11 to 64 fermions held together by a Yukawa potential in two dimensions

N identical fermions move in the two-dimensional continuum at zero total momentum, with H = Σpᵢ²/2m + Σv(rᵢⱼ) over all pairs and v(r) = −exp(−0.2r)/r. Units are ħ = m = 1. They have four spin states. Bound the bottom E of the spectrum when these hold 3 + 3 + 3 + 2, 5 + 5 + 5 + 5, 10 + 10 + 9 + 9 or 16 + 16 + 16 + 16 particles.

Bounds are rounded outwards (lower ones down, upper ones up), with each boson energy in the summary rounded up. Gaps come from the printed numbers.

Pairs. At zero total momentum H is the sum over pairs of ap² + v with a = 2/N (Hall–Post), so an even pair is above that operator's lowest even level, and an odd pair above its lowest odd one (0 if there is none). Even pairs outnumber odd ones by at most Σ(column − row) over the Young diagram whose columns are the spin populations.
Stars. H is also half the sum, over each choice of a central particle, of the others moving independently around it in ap² + v with a = 1/(N − 1) (Lévy-Leblond). They must fill its levels by Pauli's rule. Let Fₙ be the sum of the lowest n states; labels such as 1p count the levels within a partial wave. A spin state with n particles then contributes [(N − n)Fₙ + nFₙ₋₁]/2.
Upper bounds come from determinants of oscillator orbitals, the lowest being exp(−r²/2s), filled in the order x, y, xx, xy, …. With Q quanta, their internal kinetic energy is (Q + (N − 1))/2s, and their potential energy is a sum of Talmi integrals Iₖ, the means of v in the densities r²ᵏ exp(−r²/2s). As v is concave in r², any tangent α + λr² lies above it, and that solvable problem bounds E from the same side (envelope theory).

N = 3 + 3 + 3 + 2. At a = 2/11 the even and odd levels are at least −5.304 and −0.432. The diagram gives 5, so at least 25 of the 55 pairs are odd, and E ≥ 30 × (−5.304) + 25 × (−0.432) ≥ −170.0. At a = 1/10 the lowest states are at or above −9.802 (1s), −0.925 (2s) and −0.923 (1p ×2), so E ≥ 12 F₃ + 9 F₂ + F₁ = 12 × (−11.650) + 9 × (−10.727) + 1 × (−9.802) ≥ −246.2. The determinant has Q = 7 and ⟨H⟩ = 8.5/s + (51/2)I₀ + (41/2)I₁ + 9I₂. At s = 0.121, I₀, I₁, … ≈ −3.4114, −1.6140, −1.1666, so ⟨H⟩ ≈ 70.25 − 130.58 and E ≤ −60.3. The tangent at r = 1.07 has α ≈ −1.213 and λ ≈ 0.4000, so E ≤ 55α + 17√(22λ) ≤ −16.2.

N = 5 + 5 + 5 + 5. At a = 1/10 the even and odd levels are at least −9.802 and −0.923. The diagram gives −10, so at least 100 of the 190 pairs are odd, and E ≥ 90 × (−9.802) + 100 × (−0.923) ≥ −975. At a = 1/19 the lowest states are at or above −18.802 (1s), −1.919 (2s), −1.918 (1p ×2) and −0.579 (3s), so E ≥ 30 F₅ + 10 F₄ = 30 × (−25.136) + 10 × (−24.557) ≥ −1000. The determinant has Q = 24 and ⟨H⟩ = 21.5/s + (2043/32)I₀ + (565/8)I₁ + (257/16)I₂ + (165/8)I₃ + (603/32)I₄. At s = 0.087, I₀, I₁, … ≈ −4.056, −1.935, −1.407, −1.143, −0.9790, so ⟨H⟩ ≈ 247 − 460 and E ≤ −213. The tangent at r = 1.04 has α ≈ −1.253 and λ ≈ 0.4361, so E ≤ 190α + 43√(40λ) ≤ −58.

N = 10 + 10 + 9 + 9. At a = 1/19 the even and odd levels are at least −18.81 and −1.92. The diagram gives −107, so at least 405 of the 703 pairs are odd, and E ≥ 298 × (−18.81) + 405 × (−1.92) ≥ −6383. At a = 1/37 the lowest states are at or above −36.81 (1s), −3.92 (2s, 1p ×2), −1.29 (3s, 2p ×2, 1d ×2) and −0.58 (4s), so E ≥ 28 F₁₀ + 39 F₉ + 9 F₈ = 28 × (−55.60) + 39 × (−55.02) + 9 × (−53.73) ≥ −4187. The determinant has Q = 74 and ⟨H⟩ = 55.5/s + ⟨V⟩. At s = 0.057, ⟨H⟩ ≈ 974 − 1820 and E ≤ −846. The tangent at r = 0.963 has α ≈ −1.3672 and λ ≈ 0.55073, so E ≤ 703α + 111√(76λ) ≤ −243.

N = 16 + 16 + 16 + 16. At a = 1/32 the even and odd levels are at least −31.81 and −3.36. The diagram gives −384, so at least 1200 of the 2016 pairs are odd, and E ≥ 816 × (−31.81) + 1200 × (−3.36) ≥ −29989. At a = 1/63 the lowest states are at or above −62.81 (1s), −6.81 (2s, 1p ×2), −2.33 (3s, 2p ×2, 1d ×2) and −1.10 (4s, 3p ×2, 2d ×2, 1f ×2), so E ≥ 96 F₁₆ + 32 F₁₅ = 96 × (−102.59) + 32 × (−101.49) ≥ −13097. The determinant has Q = 180 and ⟨H⟩ = 121.5/s + ⟨V⟩. At s = 0.0422, ⟨H⟩ ≈ 2879.1 − 5391.9 and E ≤ −2512. The tangent at r = 0.944 has α ≈ −1.3984 and λ ≈ 0.58502, so E ≤ 2016α + 243√(128λ) ≤ −716.

Summary. The first bound puts every pair in the even level. The gap is between the best lower bound and the upper one, relative to the size of the lower bound.
N | no Pauli rule | parity | stars | upper bound | gap
3 + 3 + 3 + 2 | −291.8 | −170.0 | −246.2 | −60.3 | 65% (parity)
5 + 5 + 5 + 5 | −1863 | −975 | −1000 | −213 | 78% (parity)
10 + 10 + 9 + 9 | −13224 | −6383 | −4187 | −846 | 80% (stars)
16 + 16 + 16 + 16 | −64129 | −29989 | −13097 | −2512 | 81% (stars)
Subtracting the energy of a Gaussian state of as many bosons proves that antisymmetry costs at least −170.0 + 226.7 = 56.7 for N = 11, −975 + 1454 = 479 for N = 20, −4187 + 10350 = 6163 for N = 38 and −13097 + 50265 = 37168 for N = 64.